The second electron miniband of a CdZnSe/ZnSe superlattice with eight layers in 23.8 nm

At zero in-plane momentum, an electron's envelope u(z) has H = −(d/dz) p (d/dz) + V, with p = (38.1/m) meV nm² for a relative mass m. These model layers repeat without end:

layer | material | d (nm) | V (meV) | m
1 | ZnSe | 0.8 | 250 | 0.16
2 | Cd0.3Zn0.7Se | 4 | 0 | 0.14
3 | ZnSe | 0.8 | 250 | 0.16
4 | Cd0.3Zn0.7Se | 4 | 0 | 0.14
5 | ZnSe | 1.2 | 250 | 0.16
6 | Cd0.3Zn0.7Se | 6 | 0 | 0.14
7 | ZnSe | 2 | 250 | 0.16
8 | Cd0.3Zn0.7Se | 5 | 0 | 0.14

Enclose miniband 2 for all Bloch vectors, in meV.

All bounds are rounded outwards (lower ones down, upper ones up). Widths, gaps and percentages come from the printed bounds.

A free (Neumann) cut lets u jump, so it can only lower the levels. A hard (Dirichlet) one forces u = 0, and can only raise them. Neither leaves any dependence on the Bloch vector. Cutting all eight interfaces leaves boxes with levels V + p(jπ/d)², from j = 0 if free and j = 1 if hard. Here p ≈ 238.1, 272.14, 238.1, 272.14, 238.1, 272.14, 238.1, 272.14 and pπ²/d² ≈ 3672, 167.9, 3672, 167.9, 1632, 74.61, 587.5, 107.4. Rounded outwards, the free levels start 0, 0, 0 and the hard ones 75, 108, 168.

Cutting through the middles of layers 1, 3, 5 and 7 leaves four wells.

between layers | lowest free levels ≥ | lowest hard levels ≤
1 and 3 | 34.0 | 113.6
3 and 5 | 38.6 | 105.7
5 and 7 | 30.2, 123.6 | 48.2, 192.5
7 and 1 | 33.8, 151.6 | 67.8, 270.9

Sorted, these put miniband 2 in [33.8, 67.8] and miniband 3 above 34.0, which doesn't separate them.

Each level is certified by a count. A layer's solution with end values u and w gives ⟨H − E⟩ = a(u² + w²) − 2buw, where q = √(|E − V|/p), a = pq cot qd and b = pq/sin qd (hyperbolic if E < V). Adding these forms gives an exact Schur complement, a cyclic matrix in which neighbouring interfaces couple by −b (the last by +b if u is antiperiodic). So the levels below E number Σ ⌊qd/π⌋, over layers with E > V, plus that matrix's negative pivots (Wittrick–Williams).

By Floquet theory the bottom of miniband 2 is the second antiperiodic level. At E = 37.5, with p and q unrounded in the later columns:

layer | E − V | q | qd | a | b
1 | −212.5 | 0.9447 | 0.756 | 352.28 | 271.10
2 | 37.5 | 0.3712 | 1.485 | 8.71 | 101.40
3 | −212.5 | 0.9447 | 0.756 | 352.28 | 271.10
4 | 37.5 | 0.3712 | 1.485 | 8.71 | 101.40
5 | −212.5 | 0.9447 | 1.134 | 276.95 | 161.55
6 | 37.5 | 0.3712 | 2.227 | −77.83 | 127.53
7 | −212.5 | 0.9447 | 1.889 | 235.47 | 69.60
8 | 37.5 | 0.3712 | 1.856 | −29.62 | 105.28

From the interface before layer 1, the diagonal is 322.66, 360.99, 360.99, 360.99, 285.66, 199.12, 157.64, 205.85 and the corner entry 105.28. These rounded entries have pivots 323, 133, 284, 102, 185, 58.0, −123, 3.4, of the same signs as the exact ones, so the count is 0 + 1 = 1 and the bottom is above 37.5.

The top of miniband 2 is the second periodic level. At E = 41.7:

layer | E − V | q | qd | a | b
1 | −208.3 | 0.9353 | 0.748 | 351.234 | 271.596
2 | 41.7 | 0.3914 | 1.566 | 0.535 | 106.530
3 | −208.3 | 0.9353 | 0.748 | 351.234 | 271.596
4 | 41.7 | 0.3914 | 1.566 | 0.535 | 106.530
5 | −208.3 | 0.9353 | 1.122 | 275.506 | 162.180
6 | 41.7 | 0.3914 | 2.349 | −104.936 | 149.532
7 | −208.3 | 0.9353 | 1.871 | 233.540 | 70.280
8 | 41.7 | 0.3914 | 1.957 | −43.344 | 115.009

From the interface before layer 1, the diagonal is 307.890, 351.769, 351.769, 351.769, 276.041, 170.570, 128.604, 190.196 and the corner entry −115.009. These rounded entries have pivots 308, 112, 251, 57.4, 78.4, −165, 264, −1.4, of the same signs as the exact ones, so the count is 0 + 2 = 2 and the top is below 41.7.

Bisecting on the same count gives the levels for each choice of cut:

cut at | bottom ≥ | top ≤ | excess over the last row's width | time
every interface | 0 | 108 | 2528% | –
every barrier | 33.8 | 67.8 | 727% | 0.2 s
middle of layer 1 only | 37.2 | 54.1 | 311% | 65 ms on average
middle of layer 2 only | 36.7 | 48.7 | 192% | –
middle of layer 3 only | 36.33 | 43.77 | 81% | –
middle of layer 4 only | 36.06 | 41.79 | 39% | –
middle of layer 5 only | 36.78 | 44.97 | 99% | –
middle of layer 6 only | 36.1 | 54.1 | 338% | –
middle of layer 7 only | 37.13 | 41.70 | 11% | –
middle of layer 8 only | 36.2 | 48.2 | 192% | –
no cut | 37.58 | 41.69 | – | 60 ms

The free cut in layer 3 loses about 1.3 at the bottom. Adding γu² just after it and subtracting γu² just before it changes nothing in the uncut crystal, but makes the bound 37.23 at γ = −28, 37.58 at γ = −57 and 37.02 at γ = −110 meV nm. These γ are chosen from the uncut crystal's edge state, as about half, once and twice its p(du/dz)/u ≈ −56.7 there.

With no cut, the bottom is also at most 37.59 and the top at least 41.68, so the width lies in [4.09, 4.11]. Miniband 1 ends in [35.43, 35.44], so the gap below lies in [2.14, 2.16]. Miniband 3 starts in [54.97, 54.98], so the gap above lies in [13.28, 13.30].